Two qubits, and one mode with tilted coupling

With Pauli matrices X, Y, Z and an untruncated oscillator a, in units of a's quantum,
H = 0.5Z₁ + Z₂ + a†a + (0.5(X₁ + X₂) + 0.25(Z₁ + Z₂))(a + a†).
Bound the ground energy E from below, by sums of squares and by constraints on the ground state's moments.

Bounds are rounded outwards (lower ones down, upper ones up). Gaps and percentages come from the printed numbers, unless stated otherwise.

H is real. A Ritz state with up to 12 quanta gives E ≤ −2.24968518, which is S ≈ 0.750 below the uncoupled level at −1.500. Dropping the square A†A with A = 0.5(X₁ + X₂) + 0.25(Z₁ + Z₂) + a leaves −0.625 + 0.5Z₁ + Z₂ − 0.5X₁X₂ − 0.25(X₁Z₂ + Z₁X₂) − 0.125Z₁Z₂, so E ≥ −2.3999, a gap of 0.20 S.

Any other squares A†A may be dropped too, if what remains acts on the qubits alone. Letting A combine a, a† and qubit operators of the same symmetry gives −2.2593, closing 94% of that gap. Further terms in A, the best pair first, with the runners-up in brackets:
X₁a and X₁a†: −2.2509, 99% closed (in their place, the pair with X₂a would reach about −2.2517 and that with Z₁X₂a −2.2560).
iY₁a and iY₁a†: −2.25002, 99.8% closed (in their place, the pair with Z₁a would reach about −2.25002 and that with X₂a −2.25037).

Pruned and rounded, such a certificate is H = R + Σ Qᵢⱼvᵢ†vⱼ, with Q positive semidefinite and given by its lower triangle:
v = (X₁, iY₁, Z₁, X₂, iY₂, Z₂, X₁Z₂, Z₁Z₂, a, a†),
Q = [0.427; −0.231, 0.172; 0.072, 0.016, 0.08; 0.357, −0.169, 0.092, 0.447; −0.291, 0.2, 0, −0.374, 0.416; 0.109, −0.018, 0.068, 0.097, −0.017, 0.068; 0.098, −0.092, −0.03, 0.103, −0.151, −0.015, 0.07; 0.089, −0.083, −0.027, 0.093, −0.137, −0.014, 0.063, 0.058; 0.416, −0.067, 0.262, 0.413, −0.111, 0.252, −0.047, −0.043, 0.966; 0.084, −0.067, −0.012, 0.087, −0.111, −0.002, 0.047, 0.043, 0, 0.034].
Expanding reproduces H's terms with oscillators, here up to adjoints:
X₁a: 0.416 + 0.084 = 0.5
Z₁a: 0.262 − 0.012 = 0.25
X₂a: 0.413 + 0.087 = 0.5
Z₂a: 0.252 − 0.002 = 0.25
a†a: 0.966 + 0.034 = 1
iY₁a: 0.067 − 0.067 = 0
iY₂a: 0.111 − 0.111 = 0
X₁Z₂a: −0.047 + 0.047 = 0
Z₁Z₂a: −0.043 + 0.043 = 0
What remains is R = −1.772 − 0.002X₁ + 0.066Z₁ + 0.034X₂ + 0.11Z₂ − 0.412X₁X₂ − 0.052X₁Z₂ − 0.4Y₁Y₂ + 0.09Z₁X₂ − 0.32Z₁Z₂, whose lowest eigenvalue gives E ≥ −2.274. This short version closes 84% of the first gap.

Allowing every A that is linear in the oscillator is the same as minimizing ⟨H⟩ over moments of degree 2 with all ⟨A†A⟩ ≥ 0, and gives −2.2496908. An eigenstate also has ⟨[H, O]⟩ = 0, which that optimum violates. Of the most violated cases, these four gain most, with shares from unrounded bounds:
[H, X₁Z₂a] = −0.25X₁ − 0.5Z₂ − 0.5iX₁Y₂ + 0.25iY₁Z₂ − X₁Z₂a + iY₁Z₂a − i(X₁Y₂a² + X₁Y₂a†a) + 0.5i(Y₁Z₂a² + Y₁Z₂a†a) has the mean −0.0014. Imposed alone, it closes 9.8% of what is left.
[H, Z₂a] = −0.25 − 0.5iY₂ − 0.5X₁Z₂ − 0.25Z₁Z₂ − Z₂a − i(Y₂a² + Y₂a†a) has the mean 0.0011. Imposed alone, it closes 9.2% of what is left.
[H, Z₁a] = −0.25 − 0.5iY₁ − 0.5Z₁X₂ − 0.25Z₁Z₂ − Z₁a − i(Y₁a² + Y₁a†a) has the mean −8.5e-4. Imposed alone, it closes 5.7% of what is left.
[H, Z₁X₂a] = −0.5Z₁ − 0.25X₂ − 0.5iY₁X₂ + 0.25iZ₁Y₂ − Z₁X₂a + 2iZ₁Y₂a − i(Y₁X₂a² + Y₁X₂a†a) + 0.5i(Z₁Y₂a² + Z₁Y₂a†a) has the mean 9.1e-4. Imposed alone, it closes 3.3% of what is left.
A ground state has ⟨O†[H, O]⟩ ≥ 0 as well, since O cannot lower its energy. One case limits the fourth moment:
O = a²: ⟨X₁a†²a + X₂a†²a + 0.5(Z₁a†²a + Z₂a†²a) + 2a†²a²⟩ ≤ 0.

In the table O runs over the products whose commutator fits the degree, and ⟨Oᵢ†[H, Oⱼ]⟩ is a positive matrix. A row keeps the bound from a subset of its constraints if that came out higher.
constraints | moments | lower bound | gap/S | time
degree 2: squares | 51 | −2.2496908 | 7.5e-6 | 10 ms
and [H, O] | 51 | −2.24968609 | 1.2e-6 | 10 ms
and O†[H, O] | 51 | −2.24968608 | 1.2e-6 | 30 ms
degree 4: squares alone | 125 | −2.2496908 | 7.5e-6 | 30 ms
and O†[H, O] for O = a² | 125 | −2.24968602 | 1.1e-6 | 30 ms
and [H, O] | 125 | −2.24968524 | 8.0e-8 | 30 ms
and O†[H, O] | 125 | −2.24968524* | 8.0e-8 | 0.1 s
*Proved, but the solver was too inaccurate to tell whether these constraints give more.
Squares of degree 4 alone gain nothing, as their quartic terms cannot cancel. The solver's residuals are bounded with the ground state's ‖aᵏψ‖ ≤ 1.5ᵏ, which follows from taking those powers for O. Maximizing ⟨H⟩ under the last row's constraints gives E ≤ −2.2496848 with no trial state.

With ⟨H⟩ held below the Ritz bound, the sixth row encloses these moments of the equal mixture of ground states:
moment | first row's optimum (uncertified) | proved
⟨Z₁⟩ | −0.739 | [−0.7391, −0.7390]
⟨Z₂⟩ | −0.846 | [−0.8466, −0.8465]
⟨X₁a⟩ | −0.702 | [−0.7022, −0.7021]
⟨Z₁a⟩ | −0.678 | [−0.6781, −0.6780]
⟨X₂a⟩ | −0.569 | [−0.5688, −0.5687]
⟨Z₂a⟩ | −0.791 | [−0.7906, −0.7905]
⟨a²⟩ | 1.003 | [1.0026, 1.0027]
⟨a†a⟩ | 0.972 | [0.9716, 0.9717]